A moment bootstrap for the Hubbard model on the kagome lattice at n = 1

Spin-½ electrons move on an infinite two-dimensional lattice with sites A, B and C in each cell. Each cell's bonds, with the far end's cell offset in brackets, are A–B, A–C, B–C, B–A(1,0), C–A(0,1), B–C(1,−1). Each site has four bonds.

  H = −Σ_bonds t T_ij + Σ_sites U d_i,

with T_ij = Σ_σ (c†_iσ c_jσ + h.c.), n_i = n_i↑ + n_i↓ and d_i = n_i↑ n_i↓. Here t = 1 and U = 5. There is n = 1 electron per site, and e is the ground-state energy per site. Which families of operators raise the lower bound on e most?

Bounds on e are rounded outwards (lower ones down, upper ones up). Gaps and percentages come from the rounded bounds.

For any operators O_a, the matrix ⟨O_a† O_b⟩ is positive semidefinite. The expectation values (moments) of a ground state averaged over the symmetries of H obey this. So the least energy of all symmetric moments that do, and that have the given density, is a lower bound, which a sum of squares certifies. Sites are named by position, so B10 is site B of cell (1,0). The equation of motion
  [c↑(A11), H] = −[c↑(B01) + c↑(C10) + c↑(B11) + c↑(C11)] + 5 n↓(A11) c↑(A11)
suggests which O to try.

Positive density matrices on single bonds, kept throughout, give e ≥ −2.9408. At that optimum the amplitudes g = ⟨c†_i↑ c_j↑⟩ around a site have Σg² = 4 × 0.4772² ≈ 0.911, above Pauli's limit ⟨n↑⟩(1 − ⟨n↑⟩) = 0.500 × 0.500 ≈ 0.250. Operators are taken from windows: those of radius 0 to 2, counted in bonds, around the sites A00 B00 hold 2, 7 and 17 sites. Taking as O every c_i and c†_i in the largest window gives −1.6531. That optimum has Σg² = 4 × 0.223² ≈ 0.199. The site is empty, spin up, spin down or doubly occupied with probabilities 0.0263, 0.4737, 0.4737 and 0.0263, for which Cauchy–Schwarz allows 0.4737(√0.0263 + √0.0263)² ≈ 0.050, so no state has these moments. Adding b_iσ = (2n_i,−σ − 1)c_iσ gives −0.9945. With windows of radius 0, 1 and 2 this bound is −2.9408, −1.0291 and −0.9945.

Upper bounds come from trial states. Uncorrelated sites, filled at random so as to minimize just the on-site terms, have energy 0. A Hartree–Fock state in a doubled cell (local spins up to 0.38, hardly any net spin) gives e ≤ −0.5767. Separate strips holding 8/9 of the bonds, in matrix-product states of bond dimension 120, give e ≤ −0.6513. A gap is the distance from a lower bound to −0.6513, relative to the energy 0.6513 gained over the uncorrelated sites.

Each round now tries every remaining family and keeps the best. One-site operators fill the window of radius 2, and the others that of radius 1, which has 9 bonds. Here a pair i, j is a bond; a triple i, j, k is any three connected sites; l is two bonds from i; ñ_i = n_i − 1; S is the spin. Adjoints and all spin components are included. The 3-site ρ is the density matrix of the sites A00 B00 C00, A01 B01 C10 and A00 B00 A10. A ground state also has ⟨[H, O]⟩ = 0, which is tried for number-conserving O of low degree whose equation needs no new moments. Trials above a size limit were skipped. Each entry is the rise of the rounded lower bound, in percent of the distance 0.3432 from −0.9945 to the upper bound, and 0 stands for anything under 0.05.
family | new moments at first | round 1 | round 2 | round 3 | round 4
{n_i, n_i², S_i, c†_i c_j} | 149 | 0.3 | 0 | 0.3 | 0
{c_i c_i, c_i c_j} | 53 | 0 | 0 | 0.2 | 0
ñ_i c_j | 105 | 11.1 | 1.3 | 1.9 | kept
S_i c_j | 132 | 29.5 | kept | kept | kept
c†_i c_j c_j | 106 | 1.3 | 0.4 | 0.8 | not tried
S_i S_j | 29 | 0 | 0 | 0 | 0
c†_i c_j c_k | 793 | 4.5 | 2.4 | kept | kept
c_i c_l | 30 | 0 | 0 | 0 | 0
S_i c_l | 175 | 2.1 | 2.0 | 1.9 | not tried
3-site ρ | 114 | 1.1 | 0.1 | 0.3 | 0
⟨[H, O]⟩ = 0 | 0 | 0 | 0.1 | 0.2 | 0.7
Once ñ_i c_j is in, the gain from ⟨[H, O]⟩ = 0 grows from 0.2% to 0.7%. Most of what ñ_i c_j offered in round 1 is also supplied by S_i c_j.

In the ladder each row adds to those above it. The last columns are some uncertified means at one optimum. Sums and limits use their unrounded values.
added | moments | largest matrix | seconds for this solve alone | lower bound | gap | d_i | T_ij | S_i·S_j | Σg² | its Cauchy–Schwarz limit
bonds only | 10 | 4 | <0.1 | −2.9408 | 352% | 0.175 | 1.909 | −0.487 | 0.911 | 0.228
c_i | 23 | 17 | <0.1 | −1.6531 | 154% | 0.026 | 0.892 | −0.711 | 0.199 | 0.050
b_i | 53 | 34 | <0.1 | −0.9945 | 53% | 0.096 | 0.738 | −0.426 | 0.136 | 0.155
S_i c_j | 185 | 52 | 0.1 | −0.8934 | 37% | 0.121 | 0.748 | −0.167 | 0.140 | 0.183
c†_i c_j c_k | 1186 | 118 | 3 | −0.8852 | 36% | 0.121 | 0.745 | −0.159 | 0.139 | 0.184
ñ_i c_j | 1433 | 136 | 3 | −0.8787 | 35% | 0.122 | 0.744 | −0.159 | 0.138 | 0.184
⟨[H, O]⟩ = 0 | 1433 | 136 | 4 | −0.8762 | 35% | 0.127 | 0.754 | −0.155 | 0.142 | 0.189
all the others at once | 2360 | 170 | 11 | −0.8660 | 33% | 0.129 | 0.754 | −0.149 | 0.142 | 0.191
A spin with four neighbours has Σ_j S_i·S_j ≥ −1.5. In the row 'b_i', a site holds a spin with probability 0.808, which allows −1.212, yet the sum is −1.705. The later rows respect this to 0.01.

From the bound −0.8762 after round 4, leaving out c_i costs 0.0645; b_i costs 0.0505; S_i c_j costs 0.0474; c†_i c_j c_k costs 0.0126; ñ_i c_j costs 0.0084; ⟨[H, O]⟩ = 0 costs 0.0025.

The gap 0.2147 of the best bound splits among the terms of H by the difference of their uncertified means:
term | coefficient per site | mean in the bound | in the best trial state | part of the gap
d_i | 5 | 0.1285 | 0.1207 | −0.039
T_ij | −2 | 0.7543 | 0.6275 | 0.254

Result: −0.8660 ≤ e ≤ −0.6513, a gap of 33%. The best mean-field energy found, −0.5767, is too high by 0.0746 to 0.2893.